Is the CCSD density matrix that of any state? C₂N₂O (SMILES O=C=NC#N) with C2–N2 at 1.4 Å, (8e, 8o)

The model geometry is planar Cs, with these bond lengths in Å: C1–O 1.14; C1–N1 1.24; C2–N1 1.25; C2–N2 1.15. Angles: O–C1–N1 180°, N1–C2–N2 180°, C2–N1–C1 158°. From there C2–N2 is set to 1.4 Å, the pieces moving rigidly. H is the Coulomb Hamiltonian of 8 electrons in the 8 natural orbitals of a ¹A′ CASSCF/cc-pVDZ solution, with 13 inner orbitals (11 a′, 2 a″) kept full. This finite model is defined by its integrals in double precision, and its lower bounds say nothing about the continuum.

Orbitals (Cs labels; main atomic weights):
1 (a′): σ(C2–N1); N1 2p 41%, C2 2p 21%, C2 2s 19%
2 (a′): σ(C2–N2); N2 2p 53%, C2 2s 26%
3 (a″): π(C2–N2); N2 2p 57%, C2 2p 39%
4 (a′): in-plane π(C2–N2); N2 2p 57%, C2 2p 40%
5 (a′): in-plane π*(C2–N2); C2 2p 50%, N2 2p 42%
6 (a″): π*(C2–N2); C2 2p 50%, N2 2p 42%
7 (a′): σ*(C2–N2); C2 2s 41%, N2 2p 38%
8 (a′): σ*(C2–N1); C2 2p 42%, N1 2s 23%, N1 2p 15%

The determinant Φ with occupations |22220000⟩ lies at −259.3683 hartree. E is H's lowest singlet eigenvalue, in millihartree (mEh) from there, and −E will be called the correlation energy. Which positivity conditions do the CCSD moments break, and does that take the CCSD energy below E?

Energy bounds are rounded outwards (lower ones down, upper ones up), and the Hartree–Fock, MP2, CCSD and CCSD(T) energies towards E. The bounds' gaps, and the percentages that follow, come from the printed numbers.

⟨H⟩ is linear in the one- and two-electron density matrices (the moments), so its minimum under conditions that every state obeys is a lower bound, here certified in interval arithmetic. The minimizing moments are called the optimum. With annihilators a, occupations n = a†a and their total N, ⟨B†B⟩ ≥ 0 for any linear combination B of monomials aa (D), a†a† (Q) or a†a (G). For aaa (T1) or a†aa (T2), the three-electron terms cancel in ⟨B†B + BB†⟩ ≥ 0. The moments are spin-invariant, and obey the sum rules ⟨X(N − 8)⟩ = ⟨XS_z⟩ = 0 for X = 1 or a†a.

Full CI (924 ¹A′ functions) gives a state Ψ with the leading weights |22220000⟩ 0.878, |22111100⟩ 0.026, |22202000⟩ 0.025, |22020200⟩ 0.025, |21211010⟩ 0.012, |21120110⟩ 0.012. Ψ proves E ≤ −182.205 and is numerically exact, so a lower bound's gap to that is its own slack. MP2, CCSD (iterated from the CISD amplitudes) and CCSD(T) are floating-point values for the same H, on the restricted Hartree–Fock solution that Φ relaxes to. Its HOMO–LUMO gap is 0.63 hartree. In mEh from Φ, it lies at −0.535, MP2 at −186.286, CCSD at −177.879 and CCSD(T) at −178.533.

The CCSD moments are symmetrized matrix elements between its left (Λ) and right states. They obey the sum rules and give its energy, but since the two states differ, squares need not be positive. Like the optima, they are uncertified. In this selection, n with no arrow counts both spins, and S is an orbital's spin.
rounded mean of | Ψ | CCSD | DQG+T1+T2 | DQG
n₁ | 1.990 | 1.990 | 1.990 | 1.986
n₂ | 1.957 | 1.959 | 1.955 | 1.950
n₃ | 1.896 | 1.904 | 1.893 | 1.883
n₄ | 1.896 | 1.903 | 1.892 | 1.882
n₅ | 0.104 | 0.096 | 0.108 | 0.118
n₆ | 0.104 | 0.096 | 0.107 | 0.118
n₇ | 0.046 | 0.043 | 0.047 | 0.052
n₈ | 0.008 | 0.008 | 0.008 | 0.011
a†₅↑a†₅↓a₄↓a₄↑ | −0.164 | −0.161 | −0.166 | −0.172
a†₆↑a†₆↓a₃↓a₃↑ | −0.164 | −0.160 | −0.166 | −0.172
a†₇↑a†₇↓a₂↓a₂↑ | −0.075 | −0.073 | −0.075 | −0.074
S₃·S₆ | −0.020 | −0.017 | −0.019 | −0.019
S₃·S₄ | −0.014 | −0.015 | −0.015 | −0.022

An eigenvalue is the least value of a condition's mean square over B with coefficients of norm 1. For the CCSD moments:
condition | eigenvalue | its operator B
D | −0.00081 | 0.70 a₆↓a₅↑ − 0.70 a₆↑a₅↓ − 0.11 a₄↓a₃↑ + 0.11 a₄↑a₃↓ + …
Q | −0.00081 | 0.70 a†₃↑a†₄↓ − 0.70 a†₃↓a†₄↑ − 0.11 a†₅↑a†₆↓ + 0.11 a†₅↓a†₆↑
G | −0.00063 | 0.50 a†₃↑a₆↑ − 0.50 a†₃↓a₆↓ + 0.50 a†₄↑a₅↑ − 0.50 a†₄↓a₅↓ + …
T1 | above −10⁻⁵ | –
T2 | −0.00074 | 0.51 n₅↑a₄↑ + 0.35 n₅↓a₄↑ − 0.28 a†₆↑a₅↑a₃↑ + 0.27 a†₇↑a₅↑a₂↑ + 0.25 n₇↑a₄↑ + …

CCSD violates D, for example on orbitals 3 [π(C2–N2)], 4 [in-plane π(C2–N2)], 5 [in-plane π*(C2–N2)] and 6 [π*(C2–N2)]. Take B₁ = a₄↓a₃↑, B₂ = a₄↑a₃↓ and B₃ = a₆↓a₅↑.
rounded mean of | Ψ | CCSD
B₁†B₁ = n₃↑n₄↓ | 0.9118 | 0.9151
B₂†B₂ = n₃↓n₄↑ | 0.9118 | 0.9151
B₃†B₃ = n₅↑n₆↓ | 0.0158 | 0.0114
B₁†B₂ = a†₃↑a†₄↓a₄↑a₃↓ | −0.0090 | −0.0098
B₁†B₃ = a†₃↑a†₄↓a₆↓a₅↑ | 0.0482 | 0.0510
B₂†B₃ = a†₃↓a†₄↑a₆↓a₅↑ | −0.0972 | −0.0915
For B = B₁ − 2B₂ − 18B₃, the last column gives ⟨B†B⟩ = 0.9151 + 4×0.9151 + 324×0.0114 + 4×0.0098 − 36×0.0510 − 72×0.0915 = −0.1157, against 0.9806 in Ψ.

CCSD violates Q, for example on orbitals 3 [π(C2–N2)], 4 [in-plane π(C2–N2)], 5 [in-plane π*(C2–N2)] and 6 [π*(C2–N2)]. Take B₁ = a†₅↑a†₆↓, B₂ = a†₅↓a†₆↑ and B₃ = a†₃↑a†₄↓.
rounded mean of | Ψ | CCSD
B₁†B₁ = (1−n₅↑)(1−n₆↓) = 1 − n₅↑ − n₆↓ + n₅↑n₆↓ | 0.9119 | 0.9153
B₂†B₂ = (1−n₅↓)(1−n₆↑) = 1 − n₅↓ − n₆↑ + n₅↓n₆↑ | 0.9119 | 0.9153
B₃†B₃ = (1−n₃↑)(1−n₄↓) = 1 − n₃↑ − n₄↓ + n₃↑n₄↓ | 0.0158 | 0.0114
B₁†B₂ = a₆↓a₅↑a†₅↓a†₆↑ = a†₅↓a†₆↑a₆↓a₅↑ | −0.0090 | −0.0098
B₁†B₃ = a₆↓a₅↑a†₃↑a†₄↓ = a†₃↑a†₄↓a₆↓a₅↑ | 0.0482 | 0.0510
B₂†B₃ = a₆↑a₅↓a†₃↑a†₄↓ = a†₃↑a†₄↓a₆↑a₅↓ | −0.0972 | −0.0915
For B = B₁ − 2B₂ − 18B₃, the last column gives ⟨B†B⟩ = 0.9153 + 4×0.9153 + 324×0.0114 + 4×0.0098 − 36×0.0510 − 72×0.0915 = −0.1147, against 0.9811 in Ψ.

CCSD violates G, for example on orbitals 3 [π(C2–N2)], 4 [in-plane π(C2–N2)], 5 [in-plane π*(C2–N2)] and 6 [π*(C2–N2)]. Take B₁ = a†₆↑a₄↓ and B₂ = a†₃↑a₅↓.
rounded mean of | Ψ | CCSD
B₁†B₁ = n₄↓(1−n₆↑) = n₄↓ − n₄↓n₆↑ | 0.90990 | 0.91279
B₂†B₂ = (1−n₃↑)n₅↓ = n₅↓ − n₃↑n₅↓ | 0.01382 | 0.00900
B₁†B₂ = a†₄↓a₆↑a†₃↑a₅↓ = a†₃↑a†₄↓a₆↑a₅↓ | −0.09721 | −0.09150
In the last column the cross term's size exceeds the Cauchy–Schwarz limit √(0.91279×0.00900) = 0.09064. For B = B₁ + 10B₂, ⟨B†B⟩ = 0.91279 + 100×0.00900 − 20×0.09150 = −0.01721, against 0.34770 in Ψ.

The lower bounds L are:
conditions | L | gap over −E | seconds
DQ | −1107.853 | 508% | 0.2
DQG | −198.431 | 8.9% | 0.2
DQG+T1 | −190.463 | 4.5% | 0.6
DQG+T1+T2 | −184.085 | 1.0% | 4.0
Each comes with an identity ⟨H⟩ − L = a sum of squares, which holds for any moments that obey the sum rules. Split by condition, the certificates found give, in mEh:
certificate | moments | D | Q | G | T1 | T2 | rounding | ⟨H⟩ − L
DQ | Ψ | 454.405 | 471.242 | – | – | – | 0.001 | 925.648
DQ | CCSD | 454.011 | 475.962 | – | – | – | 0.001 | 929.974
DQG | Ψ | 1.259 | 2.291 | 12.675 | – | – | 0.001 | 16.226
DQG | CCSD | 1.179 | 2.159 | 17.213 | – | – | 0.001 | 20.552
DQG+T1 | Ψ | 0.260 | 0.183 | 4.692 | 3.124 | – | −0.001 | 8.258
DQG+T1 | CCSD | 0.034 | −0.004 | 9.858 | 2.696 | – | 0.000 | 12.584
DQG+T1+T2 | Ψ | 0.002 | 0.003 | 0.831 | 0.000 | 1.043 | 0.001 | 1.880
DQG+T1+T2 | CCSD | 0.004 | 0.004 | 4.241 | 0.000 | 1.957 | 0.000 | 6.206

CCSD is at least 4.326 mEh above E (about 2.4% of −E), although no state has its moments. CCSD(T) is at least 3.672 mEh above E (about 2.0% of −E). Only DQG+T1+T2 shows that MP2 is below E, and puts it at least 2.201 mEh below (about 1.2% of −E).